The monomer–dimer gas on the prismatic pentagonal lattice with two types of bond

The infinite prismatic pentagonal lattice has sites A, B and C in each cell (r₁,r₂). With a bare letter meaning cell 0, the bonds of type 1 are the translates of A–C(0,−1), B–C and C–C(1,0); those of type 2 are the translates of A–B and A–B(−1,0). Dimers cover bonds, no two sharing a site, with activity z on type 1 and 2z on type 2, where z = 2. Bound the pressure p = lim (ln Z)/N per site.

Bounds are rounded outwards (lower ones down, upper ones up). Gaps and percentages come from the printed numbers.

By Heilmann–Lieb the matching polynomial's roots are real, with squares x ≤ 4×4 = 16, as a path continues along bonds of total weight at most 4. So p is the mean of g(x) = ½ ln(1 + 2x), whose derivatives alternate in sign. By Godsil, ⟨xᵏ⟩ counts closed walks of length 2k on the tree of self-avoiding paths, each outward step weighted by its activity over z.

From A or B, the paths of 1, 2, … steps weigh 5, 15, 46, 146, 442, and the closed walks of 2, 4, … steps 5, 5² + 3 + 2×2×3 = 40, 5³ + 2×5×15 + 3² + 2×2×3² + 46 = 366, then 3584 and 36598.
From C, the paths of 1, 2, … steps weigh 4, 14, 46, 142, 406, and the closed walks of 2, 4, … steps 4, 4² + 2×4 + 2×3 = 30, 4³ + 2×4×14 + 2×4² + 2×3² + 46 = 272, then 2694 and 28008.
With two rings of 5 bonds per cell, of total weight 8, the mean first departs from that on the tree of all non-reversing paths at k = 5: 101284/3 − 10×8/3 = 101204/3.

For k = 0, 1, …, the moments mₖ = ⟨xᵏ⟩ begin 1, 14/3, 110/3, 1004/3, 9862/3, 101204/3, 1069244/3, 11534824/3. The means of (16 − x)xᵏ begin 34/3, 38, 252, 6202/3, 56588/3, 183340.

A Gauss, Radau or Lobatto rule replaces the spectrum by a few weighted nodes with the same moments up to order K, fixing none, one or both ends of x's range as nodes. The others are the roots of a polynomial that is orthogonal under the weight which vanishes at those ends. The rule integrates a Hermite interpolant of g, whose remainder has one sign, so rules with a node at 0 give lower bounds and the others upper bounds.
K = 1: Lobatto gives (17/24) g(0) + (7/24) g(16), so p ≥ 0.509.
   Gauss gives g(14/3), so p ≤ 1.168.
K = 2: Radau gives (67/165) g(0) + (98/165) g(55/7), so p ≥ 0.836.
   Radau gives (578/645) g(57/17) + (67/645) g(16) ≈ 0.915 + 0.182, so p ≤ 1.097.
K = 3: Lobatto gives (353/1008) g(0) + 0.61165 g(126/19) + (163/4272) g(16) ≈ 0 + 0.8128 + 0.0667, so p ≥ 0.879.
   Gauss, from the roots of 67x² − 736x + 978, gives 0.6046 g(1.547) + 0.3954 g(9.439) ≈ 0.4261 + 0.5910, so p ≤ 1.018.
K = 4: Radau, from the roots of 489x² − 6907x + 19201, gives 0.2551 g(0) + 0.4636 g(3.805) + 0.2813 g(10.32) ≈ 0 + 0.499 + 0.432, so p ≥ 0.931.
   Radau, from the roots of 3177x² − 31171x + 33873, gives 0.5469 g(1.245) + 0.4390 g(8.567) + 0.01406 g(16) ≈ 0.342 + 0.636 + 0.025, so p ≤ 1.003.
K = 5: Lobatto, from the roots of 4839x² − 62940x + 154133, gives 0.2330 g(0) + 0.43813 g(3.2720) + 0.3239 g(9.735) + 0.005011 g(16) ≈ 0 + 0.4427 + 0.4889 + 0.0088, so p ≥ 0.940.
   Gauss, from the roots of 14695x³ − 252074x² + 1065967x − 649726, gives 0.41906 g(0.7303) + 0.36857 g(5.588) + 0.21237 g(10.84) ≈ 0.189 + 0.461 + 0.331, so p ≤ 0.981.
K = 6: Radau, from the roots of 324863x³ − 6602275x² + 38109122x − 54794159, gives 0.1882 g(0) + 0.35130 g(2.1606) + 0.2955 g(6.983) + 0.16496 g(11.180) ≈ 0 + 0.2936 + 0.3998 + 0.2599, so p ≥ 0.953.
   Radau, from the roots of 6032761x³ − 96794669x² + 371977774x − 195408241, gives 0.3884 g(0.6221) + 0.3611 g(4.991) + 0.24864 g(10.432) + 0.001814 g(16) ≈ 0.157 + 0.433 + 0.384 + 0.003, so p ≤ 0.977.

Gaps are relative to the last row's midpoint, p ≈ 0.964, and some odd K are skipped.
K | p ≥ | p ≤ | gap/p
6 | 0.953 | 0.977 | 2.5%
7 | 0.955 | 0.970 | 1.6%
8 | 0.9601 | 0.9682 | 0.84%
10 | 0.9624 | 0.9654 | 0.31%
12 | 0.9632 | 0.9644 | 0.12%
14 | 0.96354 | 0.96399 | 0.047%
15 | 0.96359 | 0.96387 | 0.029%
These rules and 15 exact moments took 0.2 s. The Mayer series begins 14/3 − 110/3 + 4016/9 − 19724/3 ≈ −6160, with growing terms. At K = 8, knowing only x ≤ 32 gives p ≤ 0.9689, and having no ceiling p ≤ 0.9695, which multiply the gap by 1.1 and 1.2.

The covered share of the sites is ρ = ⟨zx/(1 + zx)⟩. Its derivatives in x alternate too, and the rules without the top node are Padé approximants. These are the first few.
ρ ≤ 14z/(3 + 14z) ≤ 0.9033
ρ ≥ 98z/(21 + 165z) ≥ 0.5584
ρ ≤ (938z + 2934z²)/(201 + 2208z + 2934z²) ≤ 0.8324
ρ ≥ (6846z + 42908z²)/(1467 + 20721z + 57603z²) ≥ 0.6780
ρ ≤ (205730z + 1912586z² + 1949178z³)/(44085 + 756222z + 3197901z² + 1949178z³) ≤ 0.7901
K = 15 gives 0.7487 ≤ ρ ≤ 0.7505. The Bethe approximation, which ignores rings, gives p ≈ 0.96474, and that lies 0.090% of p above the upper bound.